Cutting a 16-site piece of the square lattice into fragments: lower bounds in the attractive Hubbard model

The sites, with one orbital each, lie on a square grid:

 1   2   3
     4   5   6   7   8
         9  10  11  12
        13  14
        15  16

The 21 nearest-neighbour bonds are 1–2–3, 4–5–6–7–8, 9–10–11–12, 13–14, 15–16, 2–4, 3–5, 5–9, 6–10, 7–11, 8–12, 9–13, 10–14, 13–15 and 14–16. The Hamiltonian is H = −t Σ hᵢⱼ + U Σ nᵢ↑nᵢ↓, where hᵢⱼ = Σσ (c†ᵢσ cⱼσ + h.c.) hops along a bond. Here t = 1 and U = −2, so energies are in units of t.

We bound E₀, the lowest energy of this finite lattice model with 15 electrons, using interacting pieces of at most six sites.

Bounds are rounded outwards (lower ones down, upper ones up). Gaps and percentages come from the printed numbers.

From above, the best determinant found gives −28.108 and a matrix-product state of bond dimension 200 gives E₀ ≤ −28.806, with a hopping energy of −19.4. For a lower bound, put xᵢ = nᵢ − 1 and qᵢ = xᵢ²/2. Since Σxᵢ = −1, the on-site terms equal −2Σqᵢ + 1, and any multiple μ(Σxᵢ + 1) can be subtracted. If H is cut into pieces, E₀ is at least the sum of their lowest eigenvalues, each taken over all electron numbers N and spins S (Anderson's bound).

Start with the bonds. Each term is shared equally among those of the 21 pieces that contain it. Here μ = −1.2, which leaves a constant of 2.2. Like pieces share a row.

piece | how many | N, S | energy ≥
−h₁₂ − 2q₁ − (2/3)q₂ + 1.2x₁ + 0.4x₂ | 1 | 2, 0 | −3.031
−h₂₃ − (2/3)q₂ − q₃ + 0.4x₂ + 0.6x₃ | 6 | 2, 0 | −2.475
−h₃₅ − q₃ − 0.5q₅ + 0.6x₃ + 0.3x₅ | 2 | 2, 0 | −2.442
−h₅₆ − 0.5q₅ − (2/3)q₆ + 0.3x₅ + 0.4x₆ | 6 | 2, 0 | −2.317
−h₆₇ − (2/3)(q₆ + q₇) + 0.4(x₆ + x₇) | 4 | 2, 0 | −2.361
−h₈,₁₂ − (q₈ + q₁₂) + 0.6(x₈ + x₁₂) | 2 | 2, 0 | −2.562

So E₀ ≥ 2.2 − 3.031 − 6×2.475 − 2×2.442 − 6×2.317 − 4×2.361 − 2×2.562 = −49.035. The pieces' ground states disagree: ⟨q₂⟩ is 0.304 in {2, 3} but 0.369 in {1, 2} (the symmetry-averaged trial state has 0.314). Moving a little of a term to the piece where it contributes the higher energy raises the sum.

The next table tunes the shares, then adds a free-electron piece that spans the whole graph (its minimum is −Σ|one-electron levels|), and then lets overlapping pieces trade terms Sᵢ·Sⱼ, xᵢxⱼ and longer hops that cancel in the sum. Each entry has its own tuned μ. A piece that lies inside a larger one is dropped. A linking piece is a bond that those rings miss, with its neighbours if that makes at most six.

pieces | how many | sites in each | equal | tuned | free piece | trades | gap/hopping energy | seconds
bonds | 21 | 2 | −49.00 | −48.68 | −34.10 | −34.10 | 27% | 1.7
stars (a site and its neighbours) | 15 | 3–5 | −35.23 | −33.15 | −31.92 | −31.83 | 16% | 3.2
connected triples | 39 | 3 | −38.96 | −37.82 | −32.74 | −32.66 | 20% | 4.3
squares with linking pieces | 7 | 4 | −34.09 | −33.43 | −31.80 | −31.75 | 15% | 1.0
connected sets of four | 69 | 4 | −38.31 | −32.03 | −31.43 | −31.23 | 12% | 29
fused squares (joined in pairs where they share a bond) with linking pieces | 6 | 4–6 | −32.72 | −31.58 | −30.95 | −30.62 | 9.4% | 7.8

For the fused squares with linking pieces, the three steps remove 29%, 16% and 8% of the equal shares' gap.

Here is a whole certificate on the fused squares with linking pieces, with the shares from the column “free piece” rounded. Here μ = 0, which leaves a constant of 1. Copies are images under the symmetries of H. A piece's slack is its mean in the symmetry-averaged trial state less its bound.

piece | copies | N, S | energy ≥ | slack
−0.9h₁₂ − 0.4(h₂₃ + h₂₄) − 2q₁ − 2.2q₂ | 1 | tie, 2 to 6 electrons | −3.432 | 0.095
−0.4(h₂₃ + h₂₄) − 0.5(h₃₅ + h₄₅) + 0.2q₂ − 2(q₃ + q₄) − q₅ | 1 | 4, 0 | −3.549 | 0.264
−0.3(h₅₆ + h₆,₁₀) − 0.1(h₅₉ + h₇,₁₁ + h₁₀,₁₁) − 0.4h₆₇ − 0.5q₅ − 1.9q₆ − 0.3q₇ − 0.6q₁₀ | 2 | 6, 0 | −2.487 | 0.313
−0.3(h₆₇ + h₁₀,₁₁) − 0.1h₆,₁₀ − 0.8h₇₈ − 0.7h₇,₁₁ − 0.9(h₈,₁₂ + h₁₁,₁₂) − 0.1q₆ − 1.7q₇ − 2(q₈ + q₁₁ + q₁₂) − 0.4q₁₀ | 2 | 6, 0 | −6.770 | 0.371
−0.1(h₁₂ + h₈,₁₂ + h₁₁,₁₂ + h₁₄,₁₆ + h₁₅,₁₆) − 0.2(h₂₃ + h₂₄ + h₇₈ + h₇,₁₁ + h₁₃,₁₄ + h₁₃,₁₅) − 0.5(h₃₅ + h₄₅) − 0.6(h₅₆ + h₅₉ + h₆,₁₀ + h₉,₁₀ + h₁₀,₁₁ + h₁₀,₁₄) − 0.3(h₆₇ + h₉,₁₃) | 1 | free | −6.553 | 0.515

So E₀ ≥ 1 − 3.432 − 3.549 − 2×2.487 − 2×6.770 − 6.553 = −31.048. The slacks of all copies add up to 2.242, which is this certificate's gap, and 33% of that lies in the piece on {6, 7, 8, 10, 11, 12} and its image. The best entry in the table of all the cuts gives −30.62 ≤ E₀ ≤ −28.806.